Saturation field of competing exchange on the triangle-decorated lonsdaleite lattice, J = (1, 0.6, 1, −1)

Spins 1/2 sit on the infinite lonsdaleite lattice with an extra site joined to both ends of every bond. Its 3D cell has twelve sites (A1 to A4, B1 to B6, C1, C2), and A4(−1,0,0) is A4 shifted by (−1,0,0) cells. Each cell's 24 bonds form four symmetry classes:
class 1, J₁ = 1: A1–A4, A1–A4(−1,0,0), A1–A4(0,1,0), A2–A3, A2–A3(−1,0,0), A2–A3(0,1,0) (original bonds, making sheets)
class 2, J₂ = 0.6: A1–B1, A1–B2, A1–B5, A2–B3, A2–B4, A2–B6, A3–B3, A3–B4(0,−1,0), A3–B6(1,0,0), A4–B1(0,−1,0), A4–B2, A4–B5(1,0,0) (making sheets)
class 3, J₃ = 1: A1–A2, A3–A4(0,0,1) (original bonds, making dimers)
class 4, J₄ = −1: A1–C1, A2–C1, A3–C2, A4–C2(0,0,−1) (making three-site paths)
H = Σ J Sᵢ·Sⱼ − h Σ Sᶻᵢ counts each bond once, with ħ = 1. Bound h*, the least h at which the fully polarized state is a ground state.

Bounds are rounded outwards (lower ones down, upper ones up), and a tiny safety margin can shift even round values. Gaps come from the printed bounds.

Let p₁, p₂, p₃, p₄ average the singlet projector Π = 1/4 − S·S by class, and n average ν = 1/2 − Sᶻ. A cell's energy exceeds the polarized state's by −6p₁ − 7.2 p₂ − 2p₃ + 4p₄ + 12hn. Since 0 ≤ Πᵢⱼ ≤ νᵢ + νⱼ, and the antiferromagnetic couplings sum to 5.8 at A1, 1.2 at B1 and 0 at C1, h* ≤ 5.8.

Give a magnon, or one flipped spin, the amplitudes u = −1, 1, −1, 1, 0, 0, 0, 0, 0, 0, 0, 0 on A1, A2, A3, A4, B1, B2, B3, B4, B5, B6, C1, C2 in every cell. A bond's Π is then (Δu)²/2, and by class Σ(Δu)² is 6 × 2² = 24, 12 × 1² = 12, 2 × 2² = 8 and 4 × 1² = 4. So h* ≥ (24 + 0.6 × 12 + 8 − 4)/(2 × 4) = 22/5 = 4.4.

A search for compact bound states of two, three or four magnons found none that beats one magnon.

Spread the coefficients of −6p₁ − 7.2 p₂ − 2p₃ + 4p₄ + 12hn over a cluster to make an operator W, perhaps with added terms whose weights cancel over equivalent places. If W ≥ 0, then summing its symmetry copies shows that no state lies below the polarized one, so h* ≤ h. Here is one of 12 clusters tried with tuned weights, the best trade-off of bound and simplicity in its size range:
I, A1 with four of its eight neighbours: A1, B2, A4, C1, A2
The table has the best h at which a search by Newton's method certified each, to 0.001, with the number of free weights in brackets.
cluster | sites | equal weights | tuned weights | added pair terms | added three-site terms | gap relative to 4.400 | seconds
I | 5 | 5.920 | 4.401 (4) | 4.401 (8) | 4.401 (10) | 0.023% | 0.2

At h = 4.41, number the sites of I from 1 to 5 and share out these weights evenly:
Π, class 1, total −6: −6 over 1–3
Π, class 2, total −7.2: −3.6 over 1–2; −3.6 over 2–3
Π, class 3, total −2: −2 over 1–5
Π, class 4, total 4: 2 over 1–4; 2 over 4–5
ν, A sites, total 17.64: 8.84 over 1; 7.8 over 3; 1 over 5
ν, B sites, total 26.46: 26.46 over 2
ν, C sites, total 8.82: 8.82 over 4
With 1 to 5 flipped spins, W's lowest levels are 0.013, 1.9, 10, 23, 53. Interval Cholesky factorization proves W ≥ 0.013 outside the polarized state, where it vanishes, so h* ≤ 4.41. The table's 4.401 comes from a separate certificate at that h, with the weights tuned to seven decimals.

The best upper bound is the table's entry for I with tuned weights, whose certificate isn't printed. So 4.400 ≤ h* ≤ 4.401. The two sides are only 0.001 apart.